A lower bound worked in full for isocyanic acid (HNCO), (4e, 3o)

The model geometry is planar Cs, with these bond lengths in Å: C–N 1.21; C–O 1.16; N–H 0.99. Angles: N–C–O 180°, H–N–C 133°. H is the Coulomb Hamiltonian of 4 electrons in the 3 natural orbitals of a ¹A′ CASSCF/cc-pVDZ solution, with 9 inner orbitals (9 a′) kept full.

Orbitals (Cs labels; main atomic weights):
1 (a″): π(C–O); O 2p 70%, C 2p 28%
2 (a″): mixed π; N 2p 71%, C 2p 15%
3 (a″): π*(C–N, C–O); C 2p 55%, N 2p 26%

With E_pq = Σ_σ a†_pσ a_qσ, and leaving out the constant energy of the nuclei and inner orbitals, H = Σ h_pq E_pq + ½ Σ (pq|rs)(E_pq E_rs − δ_qr E_ps). The integrals below, rounded to whole millihartrees (mEh), define this finite model, whose lower bounds say nothing about the continuum. Those not related to them by permutation symmetry are zero.
h₁₁ = −1858, h₂₂ = −1590, h₃₃ = −1259, h₁₂ = −19, h₁₃ = −11, h₂₃ = 43
(11|11) = 619, (22|22) = 526, (33|33) = 518, (11|22) = 335, (11|33) = 430, (22|33) = 484
(12|12) = 63, (13|13) = 86, (23|23) = 136
(11|12) = −91, (11|13) = 68, (11|23) = −107, (12|13) = −61, (12|22) = 54, (12|23) = 43, (12|33) = 30, (13|22) = −12, (13|23) = 3, (13|33) = −23, (22|23) = 102, (23|33) = 30

Enclose its lowest singlet energy E by a trial state and a certificate short enough to check.

Energy bounds are rounded outwards (lower ones down, upper ones up), and floors on eigenvalues are rounded down. Gaps come from the printed energies.

The determinant Φ with occupations |220⟩ has E₀ = 2h₁₁ + 2h₂₂ + (11|11) + (22|22) + 4(11|22) − 2(12|12) = −4537. These orthogonal functions have its spin:
E₃₂²Φ/2, with coupling to Φ (23|23) = 136, lies −2h₂₂ + 2h₃₃ − (22|22) + (33|33) − 4(11|22) + 4(11|33) + 2(12|12) − 2(13|13) = 988 above it
E₃₁²Φ/2, with coupling to Φ (13|13) = 86, lies −2h₁₁ + 2h₃₃ − (11|11) + (33|33) − 4(11|22) + 4(22|33) + 2(12|12) − 2(23|23) = 1547 above it
On Φ and these, H − E₀ has the lower triangle [0; 136, 988; 86, 63, 1547]. The coefficients 1, −0.13, −0.05 give E ≤ −4537 − 22.5763/1.0194 ≤ −4559.14. Full CI, which is numerically exact, gives E ≤ −4559.151, so the correlation energy E₀ − E is 22.151 mEh.

On 4 electrons, H is a sum over pairs of K = (h + h′)/3 + v, where h and h′ act on the pair's two electrons and v is their repulsion. A singlet has on average 3 singlet and 3 triplet pairs. Each costs at least K's lowest eigenvalue for its spin (the D condition). The normalized pair 11 has 2×(−1858)/3 + 619 = −619.7, and 12 has (−1858 − 1590)/3 + 335 ± 63. Here are K's blocks, as rounded lower triangles, each with a floor on its eigenvalues that was proved by exact elimination.
Singlet 11, 12, 13, 22, 23, 33: [−619.7; −137.7, −751.3; 91.0, −153.7, −523.0; 63.0, 67.4, 60.8, −534.0; −86.3, 27.3, 26.7, 164.5, −329.7; 86.0, 4.2, −37.7, 136.0, 62.7, −321.3] ≥ −897.2
Triplet 12, 13, 23: [−877.3; −31.7, −695.0; 58.7, 20.7, −601.7] ≥ −895.5
So E ≥ −3×897.2 − 3×895.5 = −5378.1, a gap of 3697% of the correlation energy.

Holes give the Q condition. The full shell has the Fock elements F₁₁ = −1858 + 619 + 2×335 − 63 + 2×430 − 86 = 142, F₂₂ = −1590 + 526 + 2×335 − 63 + 2×484 − 136 = 375, F₃₃ = −1259 + 518 + 2×430 − 86 + 2×484 − 136 = 865, F₁₂ = 1, F₁₃ = −33 and F₂₃ = 22, and the energy tr(h + F) = −3325. Its 2 holes have −F for h and the same repulsion, and form one singlet pair.
Singlet 11, 12, 13, 22, 23, 33: [335.00; −130.11, −119.00; 142.84, −190.00, −491.00; 63.00, 74.95, 60.81, −224.00; −86.27, 64.00, 32.00, 113.14, −620.00; 86.00, 4.24, 14.14, 136.00, 11.31, −1212.00] ≥ −1234.16
So E ≥ −3325 − 1234.16 = −4559.16, which is exact but for rounding, since any state of one pair is allowed.